H₄³⁺ as a chain with a short middle bond: a lower bound from the local energy, built term by term

An electron moves around these fixed nuclei, with positions (x, y, z) in bohr:
  1: charge 1 at (0, 0, −4.32)
  2: charge 1 at (0, 0, −1.2)
  3: charge 1 at (0, 0, 1.2)
  4: charge 1 at (0, 0, 4.32)
E is the ground-state energy. In atomic units, without the constant repulsion between the nuclei, H = −∇²/2 + V, where V is the sum over the nuclei of −(charge)/(distance from the nucleus). Write Δ for ∇².
A variational calculation with many Gaussians gives E ≈ −1.5018 (computed). The task is to prove a lower bound without a basis set.

Terms that are alike share a coefficient, and are written as sums:
  Σ is over all the nuclei
  Σ_A is over nuclei 1 and 4
  Σ_B is over nuclei 2 and 3
  Σ_K is over the pair (2, 3), 2.4 apart
  Σ_L is over the pairs (1, 2) and (4, 3), 3.1 apart
Inside a sum, a is the electron's distance from the first nucleus and b from the second. So |∇a| = 1 and Δa = 2/a, and c = ∇a·∇b is the cosine of the angle between the directions to the two nuclei. Also r² = x² + y² + z².

The local energy of φ = exp(−S) is
  W = Hφ/φ = V + ΔS/2 − |∇S|²/2.
For any state ψ, integration by parts gives ⟨ψ|H − W|ψ⟩ = ∫|∇ψ − ψ∇φ/φ|²/2 ≥ 0, so E ≥ inf W (Barta's inequality). Here S must be finite inside the region. It may have cusps, but no kink across a surface, which would add a delta function to W. W is concave in the coefficients of S, so optimizing them is a convex problem with one constraint for each configuration, and only a few constraints are active. Adding a multiple of f to S changes W at the rate Δf/2 − ∇S·∇f. It can raise the best bound by at most its coefficient times the sum of these rates, weighted by the active constraints' Lagrange multipliers. Limits are for ε → 0⁺. Where W diverges, the constraint is that its leading coefficient is not negative, and the rates are those of that coefficient. The rates use the printed coefficients. Multipliers and optimized values are only computed. The multipliers add up to 1, apart from those where W diverges, and negligible ones are left out. “Proved” means that W ≥ the bound was verified for all configurations by interval arithmetic on boxes, with 1/r as a coordinate far away, and with each pole bounded through its coefficient. Proved bounds are rounded down, and the gaps and their percentages come from the bounds and E as printed.

Start with S = α Σ_A(a) + β Σ_B(a), a product of orbitals on all the nuclei. W's poles at the nuclei must not be negative, so α ≥ 1 and β ≥ 1. But far away all the ∇a are parallel, so |∇S|² tends to at least 16, and the best bound is only −8. S needs each cusp only near its own nucleus.

Each new term comes from a scan of simple ones, with additive constants sized from the variational calculation. Every candidate in turn is added, with all the coefficients roughly optimized, and one is picked by how close its bound comes to the computed E, with a penalty for a long formula. The other candidates shown are sampled afterwards, favouring those that gain, but leaving out any that beat it or nearly tie. Pairs of the candidates shown are tried too, though some may be skipped. A pair is kept only if it looks clearly better than those tried that include the term picked and have no tiny coefficient. The search also tries dropping a term that it added earlier. These tries are reported only when they are adopted.

Round 1. About 130 candidates are tried for a term γf, including these:
  f = Σ_K((a − b)²), Δf = Σ_K(12 − 4a/b − 4b/a − 4c).
  f = ln(5 + r²), Δf = 6/(5 + r²) − 4r²/(5 + r²)².
  f = Σ_L(ab/(a + b)), Δf = Σ_L(2a/(b(a + b)) + 2b/(a(a + b)) + 2c/(a + b) − 2a(2 + c)/(a + b)² − 2b(2 + c)/(a + b)² + 4ab(1 + c)/(a + b)³).
  f = ln(0.5 Σ_A(exp(−0.8a)) + Σ_B(exp(−0.8a))).
  f = Σ_K(1/(5 + ab)), Δf = Σ_K(−2a/(b(5 + ab)²) − 2b/(a(5 + ab)²) − 2c/(5 + ab)² + 2a²/(5 + ab)³ + 2b²/(5 + ab)³ + 4abc/(5 + ab)³).
With all the coefficients optimized again:
  f | best γ | bound
  Σ_K((a − b)²) | −0.20 | −2.985
  ln(5 + r²) | no gain (meaning under about 1% of what is left to gain)
  Σ_L(ab/(a + b)) | 2.1 | −2.299
  ln(0.5 Σ_A(exp(−0.8a)) + Σ_B(exp(−0.8a))) | −1.4 | −1.529
  Σ_K(1/(5 + ab)) | −29 | −1.949
Keep ln(0.5 Σ_A(exp(−0.8a)) + Σ_B(exp(−0.8a))), so that S = α Σ_A(a) + β Σ_B(a) + γ ln(0.5 Σ_A(exp(−0.8a)) + Σ_B(exp(−0.8a))).
With γ = −1.4, β = 0.063 and α = 0.15, E ≥ −1.53 is proved, which leaves a gap of 0.028 to the computed E.

Round 2. About 120 candidates are tried for a term δf, including these:
  f = Σ_B(√(5 + a²)), Δf = Σ_B(3/√(5 + a²) − a²/((5 + a²)√(5 + a²))).
  f = ln(2 Σ_A(exp(−0.8a)) + Σ_B(exp(−0.8a))).
  f = Σ_K((a − b)²/(a + b)²), Δf = Σ_K(4(a − b)/(a(a + b)²) − 4(a − b)/(b(a + b)²) + 4(1 − c)/(a + b)² − 4(a − b)²/(a(a + b)³) − 4(a − b)²/(b(a + b)³) + 12(1 + c)(a − b)²/(a + b)⁴).
  f = ln(Σ(1/(10 + a²))), for which, with m for the sum, ∇m = Σ((−2a/(10 + a²)²)∇a), Δm = Σ(8a²/(10 + a²)³ − 6/(10 + a²)²) and Δf = Δm/m − |∇m|²/m².
  f = Σ_B(ln(5 + a²)), Δf = Σ_B(6/(5 + a²) − 4a²/(5 + a²)²).
  f = ln(2 Σ_A(exp(−a)) + Σ_B(exp(−a))).
With all the coefficients optimized again:
  f | best δ | bound
  Σ_B(√(5 + a²)) | 0.14 | −1.5167
  ln(2 Σ_A(exp(−0.8a)) + Σ_B(exp(−0.8a))) | 0.39 | −1.5145
  Σ_K((a − b)²/(a + b)²) | no gain
  ln(Σ(1/(10 + a²))) | −0.37 | −1.5287
  Σ_B(ln(5 + a²)) | 0.15 | −1.5246
  ln(2 Σ_A(exp(−a)) + Σ_B(exp(−a))) | 0.35 | −1.5203
Keep ln(2 Σ_A(exp(−0.8a)) + Σ_B(exp(−0.8a))), so that S = α Σ_A(a) + β Σ_B(a) + γ ln(0.5 Σ_A(exp(−0.8a)) + Σ_B(exp(−0.8a))) + δ ln(2 Σ_A(exp(−0.8a)) + Σ_B(exp(−0.8a))).
With δ = 0.4, γ = −1.78, β = 0.0472 and α = 0.153, E ≥ −1.5149 is proved, which leaves a gap of 0.013.
At the optimum, the active constraints are:
  (1) (0.78, 0, 0.95), 0.82 from nucleus 3: multiplier 0.73
  (2) (1.2, 0, 2.2), 1.6 from nucleus 3: multiplier 0.24
  (3) (0, 0, 5.1), 0.78 from nucleus 4: multiplier 0.03
  (4) (ε, 0, 1.2), on nucleus 3: εW → β − 0.67γ − 0.599δ − 1 (to three digits), multiplier 0.1

Round 3. About 110 candidates are tried for a term ηf, including these:
  f = Σ_L(ln(a + b)), Δf = Σ_L(2/(a(a + b)) + 2/(b(a + b)) − 2(1 + c)/(a + b)²).
  f = Σ_A(ln(0.5 + a²)), Δf = Σ_A(6/(0.5 + a²) − 4a²/(0.5 + a²)²).
  f = Σ_K((a − b)²/(a + b)²).
  f = Σ_K((a − b)⁴), Δf = Σ_K(8(a − b)³/a − 8(a − b)³/b + 24(1 − c)(a − b)²).
With all the coefficients optimized again:
  f | rates at (1), (2), (3), (4) | weighted sum | best η | bound
  Σ_L(ln(a + b)) | −0.021, −0.19, −0.59, 0.32 | −0.047 | −0.10 | −1.5114
  Σ_A(ln(0.5 + a²)) | −0.055, 0.072, −0.71, 0 | −0.044 | −0.016 | −1.5141
  Σ_K((a − b)²/(a + b)²) | 0.24, 0.12, 0.030, −1.7 | 0.035 | no gain
  Σ_K((a − b)⁴) | 23, 0.86, −5.4, −55 | 11 | 0.00010 | −1.5141
Keep Σ_L(ln(a + b)), so that S = α Σ_A(a) + β Σ_B(a) + γ ln(0.5 Σ_A(exp(−0.8a)) + Σ_B(exp(−0.8a))) + δ ln(2 Σ_A(exp(−0.8a)) + Σ_B(exp(−0.8a))) + η Σ_L(ln(a + b)).
With η = −0.1, δ = 0.33, γ = −1.762, β = 0.0493 and α = 0.172, E ≥ −1.5116 is proved, which leaves a gap of 0.0098.

So far, S = 0.172 Σ_A(a) + 0.0493 Σ_B(a) − 1.762 ln(0.5 Σ_A(exp(−0.8a)) + Σ_B(exp(−0.8a))) + 0.33 ln(2 Σ_A(exp(−0.8a)) + Σ_B(exp(−0.8a))) − 0.1 Σ_L(ln(a + b))
gives E ≥ −1.5116. The gap is 0.65% of the binding energy, −E.

The search went further. Those steps are left out, as each gained little or was not proved, but they did lead to a better bound. The best one proved is E ≥ −1.5082, which leaves a gap of 0.0064, and comes from
  S = 0.165 Σ_A(a) − 0.0097 Σ_B(a) − 1.783 ln(0.5 Σ_A(exp(−0.8a)) + Σ_B(exp(−0.8a))) + 0.27 ln(2 Σ_A(exp(−0.8a)) + Σ_B(exp(−0.8a))) − 0.07 Σ_L(ln(a + b)) + 0.3 Σ_A(1/(2 + a²)) + 0.04 ln(Σ(1/(1 + a²))) + 0.05 Σ_B(√(0.5 + a²)).